A ladder of bounds on the lowest ¹Σ⁺, ³Σ⁺, ³Π and ¹Π levels of LiHe³⁺ at R = 1.5 bohr

Two electrons move in the continuum around fixed nuclei: Li and He are a distance R apart, where R = 1.5. In atomic units Ĥ = h₁ + h₂ + 1/r₁₂, with h = −∇²/2 − 3/r_Li − 2/r_He. Energies omit the nuclear repulsion, 6/1.5 = 4. The point group is C∞v, of whose rotations about the z axis only multiples of 45° are used to sort the states. In each of the sectors ¹Σ⁺ (totally symmetric), ³Σ⁺, ³Π (transforming like x) and ¹Π, the levels are E₀ ≤ E₁ ≤ …, with each multiplet counted once. Enclose E₀.

Bounds are rounded outwards (lower ones and ρ down, upper ones up). Percentage gaps come from the printed numbers.

The simplest bound unites the centres. With the hydrogen-like g_A = −∇²/2 − 5/r_A, h = (3/5)g_Li + (2/5)g_He, so dropping the repulsion and filling each g's shells gives at least −25 for singlets (1s²) and −15.625 for triplets (1s 2s). The states of h below −0.65 are counted by the eigenvalues above 1 of its Birman–Schwinger kernel. Expanding that in 1300 Sturmians, with a bound on the rest, shows that eigenvalue number 30 is at most 0.964, so there are only 29: 9×σ + 6×π + 3×δ + φ. Gaussian orbitals |i⟩ approximate those, and 6×σ + 4×π + δ more allow for correlation. Bounds on their residuals prove h ≥ Σ eᵢ|i⟩⟨i| − 0.65(1 − P), where P projects on all 45. These are the main ones used below, with their radius about the centre of charge, their mean inverse distance from each kind of centre (which shows where they sit) and their e:

orbital | √⟨r²⟩ | ⟨1/r_Li⟩ | ⟨1/r_He⟩ | e
1σ | 0.799 | 2.93 | 0.72 | −5.872
2σ | 1.12 | 0.86 | 2.06 | −3.874
1π | 1.52 | 0.83 | 0.67 | −2.285
3σ | 2.07 | 0.81 | 0.46 | −1.949
4σ | 1.7 | 0.81 | 0.85 | −1.733
5σ | 2.6 | 0.47 | 0.64 | −1.487
2π | 2.2 | 0.56 | 0.59 | −1.435
3π | 3.3 | 0.42 | 0.37 | −1.128
4π | 3.7 | 0.33 | 0.34 | −0.807

¹Σ⁺ has 15·16/2 (σ⊗σ) + 10·11/2 (π⊗π) + 4·5/2 (δ⊗δ) + 1·2/2 (φ⊗φ) = 186 configurations. ³Σ⁺ has 15·14/2 (σ⊗σ) + 10·9/2 (π⊗π) + 4·3/2 (δ⊗δ) = 156 configurations. ³Π has 15·10 (σ⊗π) + 10·4 (π⊗δ) + 4·1 (δ⊗φ) = 194 configurations. ¹Π has 15·10 (σ⊗π) + 10·4 (π⊗δ) + 4·1 (δ⊗φ) = 194 configurations. Without repulsion a configuration has its bare energy, the sum of its e. A state with an electron outside P is only known to lie above −5.872 − 0.65 = −6.522, a ceiling on every bound from these orbitals. Bazley's projection restores part of the repulsion: by Cauchy–Schwarz, 1/r₁₂ is at least the operator that is (Q r₁₂ Q)⁻¹ on a set Q of configurations and 0 elsewhere, so that replacement lowers every level.

Alone in Q, a configuration is lifted by 1/⟨r₁₂⟩, which is less than its true ⟨1/r₁₂⟩, while the others stay at their bare energies. The lowest few are:

sector | configuration | bare | ⟨r₁₂⟩ | bare + 1/⟨r₁₂⟩ | ⟨1/r₁₂⟩
¹Σ⁺ | (1σ)² | −5.872 − 5.872 = −11.744 | 0.7569 | −10.42 | 1.82
¹Σ⁺ | 1σ 2σ | −5.872 − 3.874 = −9.746 | 1.463 | −9.06 | 0.897
¹Σ⁺ | 1σ 3σ | −5.872 − 1.949 = −7.821 | 1.802 | −7.27 | 0.776
¹Σ⁺ | (2σ)² | −3.874 − 3.874 = −7.748 | 1.079 | −6.82 | 1.29
³Σ⁺ | 1σ 2σ | −5.872 − 3.874 = −9.746 | 1.599 | −9.12 | 0.699
³Σ⁺ | 1σ 3σ | −5.872 − 1.949 = −7.821 | 1.850 | −7.28 | 0.643
³Σ⁺ | 1σ 4σ | −5.872 − 1.733 = −7.605 | 1.809 | −7.05 | 0.682
³Σ⁺ | 1σ 5σ | −5.872 − 1.487 = −7.359 | 2.760 | −7.00 | 0.428
³Π | 1σ 1π | −5.872 − 2.285 = −8.157 | 1.599 | −7.53 | 0.742
³Π | 1σ 2π | −5.872 − 1.435 = −7.307 | 2.248 | −6.86 | 0.536
³Π | 1σ 3π | −5.872 − 1.128 = −7.000 | 3.138 | −6.68 | 0.398
³Π | 1σ 4π | −5.872 − 0.807 = −6.679 | 3.549 | −6.40 | 0.329
¹Π | 1σ 1π | −5.872 − 2.285 = −8.157 | 1.489 | −7.49 | 0.871
¹Π | 1σ 2π | −5.872 − 1.435 = −7.307 | 2.230 | −6.86 | 0.570
¹Π | 1σ 3π | −5.872 − 1.128 = −7.000 | 3.121 | −6.68 | 0.429
¹Π | 1σ 4π | −5.872 − 0.807 = −6.679 | 3.548 | −6.40 | 0.331

With Q made of all configurations of the lowest orbitals (48 s in all), each sector's first two levels are bounded as follows:

orbitals | size of Q in ¹Σ⁺ | E₀ ≥ | E₁ ≥ | size of Q in ³Σ⁺ | E₀ ≥ | E₁ ≥ | size of Q in ³Π | E₀ ≥ | E₁ ≥ | size of Q in ¹Π | E₀ ≥ | E₁ ≥
1 | 1 | −10.423 | −9.746 | 0 | −9.746 | −7.821 | 0 | −8.157 | −7.307 | 0 | −8.157 | −7.307
2 | 3 | −10.398 | −9.008 | 1 | −9.121 | −7.821 | 0 | −8.157 | −7.307 | 0 | −8.157 | −7.307
4 | 4 | −10.393 | −9.007 | 1 | −9.121 | −7.821 | 2 | −7.531 | −7.307 | 2 | −7.486 | −7.307
5 | 7 | −10.368 | −9.004 | 3 | −9.115 | −7.605 | 3 | −7.527 | −7.307 | 3 | −7.486 | −7.307
7 | 16 | −10.358 | −8.975 | 10 | −9.100 | −7.279 | 5 | −7.526 | −7.307 | 5 | −7.484 | −7.307
13 | 22 | −10.354 | −8.974 | 13 | −9.099 | −7.277 | 18 | −7.507 | −6.847 | 18 | −7.459 | −6.836
17 | 52 | −10.345 | −8.965 | 39 | −9.094 | −7.265 | 30 | −7.506 | −6.847 | 30 | −7.459 | −6.836
29 | 73 | −10.343 | −8.965 | 54 | −9.094 | −7.264 | 75 | −7.501 | −6.836 | 75 | −7.452 | −6.824
36 | 121 | −10.313 | −8.935 | 97 | −9.079 | −7.249 | 123 | −7.488 | −6.824 | 123 | −7.435 | −6.812
45 | 186 | −10.194 | −8.893 | 156 | −9.067 | −7.236 | 194 | −7.471 | −6.816 | 194 | −7.410 | −6.800

For a normalized ψ of K symmetrized correlated Gaussians, λ = ⟨Ĥ⟩ is an upper bound and r = (Ĥ − λ)ψ is the residual. If λ < ρ ≤ E₁, then (Ĥ − E₀)(Ĥ − ρ) ≥ 0, which gives Temple's E₀ ≥ λ − ‖r‖²/(ρ − λ). Even with half its kinetic energy, h is certified to stay above −11. So with T the electrons' kinetic energy and any s > 0, Ĥ + c ≥ (T + s)/2 for c = 22 + s/2. Dividing the product by Ĥ + c discounts the residual's short wavelengths, and gives the weighted bound E₀ ≥ λ − μ(ρ + c)/(ρ − λ) for a certified μ ≥ 2⟨r|(T + s)⁻¹|r⟩. Both norms are rounded up far enough to cover the rounding of λ.

¹Σ⁺ has ρ = −8.893, s = 5 and c = 24.5:

K | λ | ‖r‖² | μ | Temple's bound | weighted bound | seconds
4 | −9.982 | 25.9 | 0.209 | −33.8 | −12.978 | 0.3
8 | −10.076 | 17.1 | 0.0714 | −24.6 | −11.018 | 0.7
16 | −10.102 | 11.1 | 0.0158 | −19.29 | −10.306 | 1.4
32 | −10.1080 | 3.56 | 0.00184 | −13.04 | −10.1317 | 3.2
64 | −10.10876 | 1.47 | 0.000147 | −11.32 | −10.11065 | 6.9
128 | −10.108816 | 0.586 | 1.07×10⁻⁵ | −10.591 | −10.108954 | 17
256 | −10.1088197 | 0.338 | 1.54×10⁻⁶ | −10.387 | −10.1088395 | 50

In the last row ρ − λ = 1.2158197, so the weighted bound subtracts 1.54×10⁻⁶·15.607/1.2158197 ≤ 0.0000198.

³Σ⁺ has ρ = −7.236, s = 5 and c = 24.5:

K | λ | ‖r‖² | μ | Temple's bound | weighted bound | seconds
4 | −8.953 | 21.7 | 0.186 | −21.6 | −10.824 | 0.2
8 | −9.032 | 14.3 | 0.0562 | −17.00 | −9.573 | 0.4
16 | −9.055 | 8.57 | 0.0123 | −13.77 | −9.172 | 1
32 | −9.0606 | 3.34 | 0.00159 | −10.90 | −9.0757 | 2.5
64 | −9.06130 | 1.24 | 0.000134 | −9.741 | −9.06257 | 5.7
128 | −9.0613578 | 0.476 | 9.67×10⁻⁶ | −9.323 | −9.0614493 | 14
256 | −9.0613611 | 0.258 | 1.48×10⁻⁶ | −9.203 | −9.0613751 | 46

In the last row ρ − λ = 1.8253611, so the weighted bound subtracts 1.48×10⁻⁶·17.264/1.8253611 ≤ 0.0000140.

³Π has ρ = −6.816, s = 5 and c = 24.5 (its Gaussians also reach ³Φ, which Bazley's bound puts above −6.522):

K | λ | ‖r‖² | μ | Temple's bound | weighted bound | seconds
4 | −7.370 | 15.4 | 0.104 | −35.2 | −10.690 | 0.3
8 | −7.441 | 10.2 | 0.0383 | −23.8 | −8.525 | 0.7
16 | −7.459 | 5.01 | 0.00813 | −15.26 | −7.683 | 1.5
32 | −7.4636 | 2.09 | 0.00125 | −10.70 | −7.4978 | 3.2
64 | −7.46420 | 1.02 | 0.000221 | −9.04 | −7.47023 | 7.2
128 | −7.46429 | 0.388 | 3.96×10⁻⁵ | −8.063 | −7.46538 | 19
256 | −7.464302 | 0.345 | 9.33×10⁻⁶ | −7.997 | −7.464557 | 61

In the last row ρ − λ = 0.648302, so the weighted bound subtracts 9.33×10⁻⁶·17.684/0.648302 ≤ 0.000255.

¹Π has ρ = −6.8, s = 5 and c = 24.5 (its Gaussians also reach ¹Φ, which Bazley's bound puts above −6.522):

K | λ | ‖r‖² | μ | Temple's bound | weighted bound | seconds
4 | −7.320 | 16.3 | 0.104 | −38.7 | −10.860 | 0.3
8 | −7.373 | 10.1 | 0.0381 | −25.0 | −8.550 | 0.6
16 | −7.390 | 5.88 | 0.00904 | −17.36 | −7.662 | 1.3
32 | −7.3949 | 2.86 | 0.00149 | −12.21 | −7.4393 | 2.9
64 | −7.39553 | 1.47 | 0.000257 | −9.87 | −7.40317 | 6.8
128 | −7.39562 | 0.503 | 4.73×10⁻⁵ | −8.241 | −7.39703 | 18
256 | −7.395641 | 0.455 | 1.17×10⁻⁵ | −8.160 | −7.395989 | 65

In the last row ρ − λ = 0.595641, so the weighted bound subtracts 1.17×10⁻⁵·17.7/0.595641 ≤ 0.000348.

Here are the lower bounds together. In brackets is each one's gap to the best upper bound, relative to the ionization energy (the ion's ground energy, from a separate trial function, less this level's upper bound: −5.870 + 10.108 = 4.238 for ¹Σ⁺, −5.870 + 9.061 = 3.191 for ³Σ⁺, −5.870 + 7.464 = 1.594 for ³Π, −5.870 + 7.395 = 1.525 for ¹Π).

method | ¹Σ⁺ | ³Σ⁺ | ³Π | ¹Π
united centres | −25 (351%) | −15.625 (206%) | −15.625 (512%) | −25 (1154%)
bare | −11.744 (39%) | −9.746 (21%) | −8.157 (43%) | −8.157 (50%)
Bazley, one configuration | −10.423 (7.4%) | −9.121 (1.9%) | −7.532 (4.2%) | −7.486 (5.9%)
Bazley, 45 orbitals | −10.194 (2.0%) | −9.067 (0.18%) | −7.471 (0.42%) | −7.410 (0.94%)
Temple | −10.387 (6.6%) | −9.203 (4.4%) | −7.997 (33%) | −8.160 (50%)
weighted | −10.1088395 (0.00047%) | −9.0613751 (0.00044%) | −7.464557 (0.016%) | −7.395989 (0.023%)
E₀ ∈ | [−10.1088395, −10.1088197] | [−9.0613751, −9.0613611] | [−7.464557, −7.464302] | [−7.395989, −7.395641]

³Σ⁺ − ¹Σ⁺ is in [1.0474446, 1.0474784], and the first row whose bound on ³Σ⁺ proves that order is "bare". ³Π − ¹Σ⁺ is in [2.6442627, 2.6445375], and the first row whose bound on ³Π proves that order is "bare". ¹Π − ¹Σ⁺ is in [2.7128307, 2.7131985], and the first row whose bound on ¹Π proves that order is "bare". Adding 4 for the centres puts ¹Σ⁺ above −6.109, at least 1.113 above separated ground-state Li⁺ + He²⁺ (at most −(3 − 5/16)² ≤ −7.222, by a screened 1s² trial function). Adding 4 for the centres puts ³Σ⁺ above −5.062, at least 1.438 above separated ground-state Li²⁺ + He⁺ (−9/2 − 2 = −6.5). The lowest triplet is ³Σ⁺, as the same methods give ³Π ≥ −7.464557, ³Δ ≥ −6.693 and at least −6.522 in every other sector. The last trial functions have these means, which are not bounds (Σ runs over the electrons, and equivalent centres are averaged):

state | kinetic energy | r₁₂ | 1/r₁₂ | Σ1/r_Li | Σ1/r_He
¹Σ⁺ | 6.908 | 0.962 | 1.429 | 5.054 | 1.642
³Σ⁺ | 7.047 | 1.67 | 0.667 | 3.741 | 2.777
³Π | 5.435 | 1.84 | 0.640 | 3.597 | 1.375
¹Π | 5.463 | 1.87 | 0.661 | 3.597 | 1.364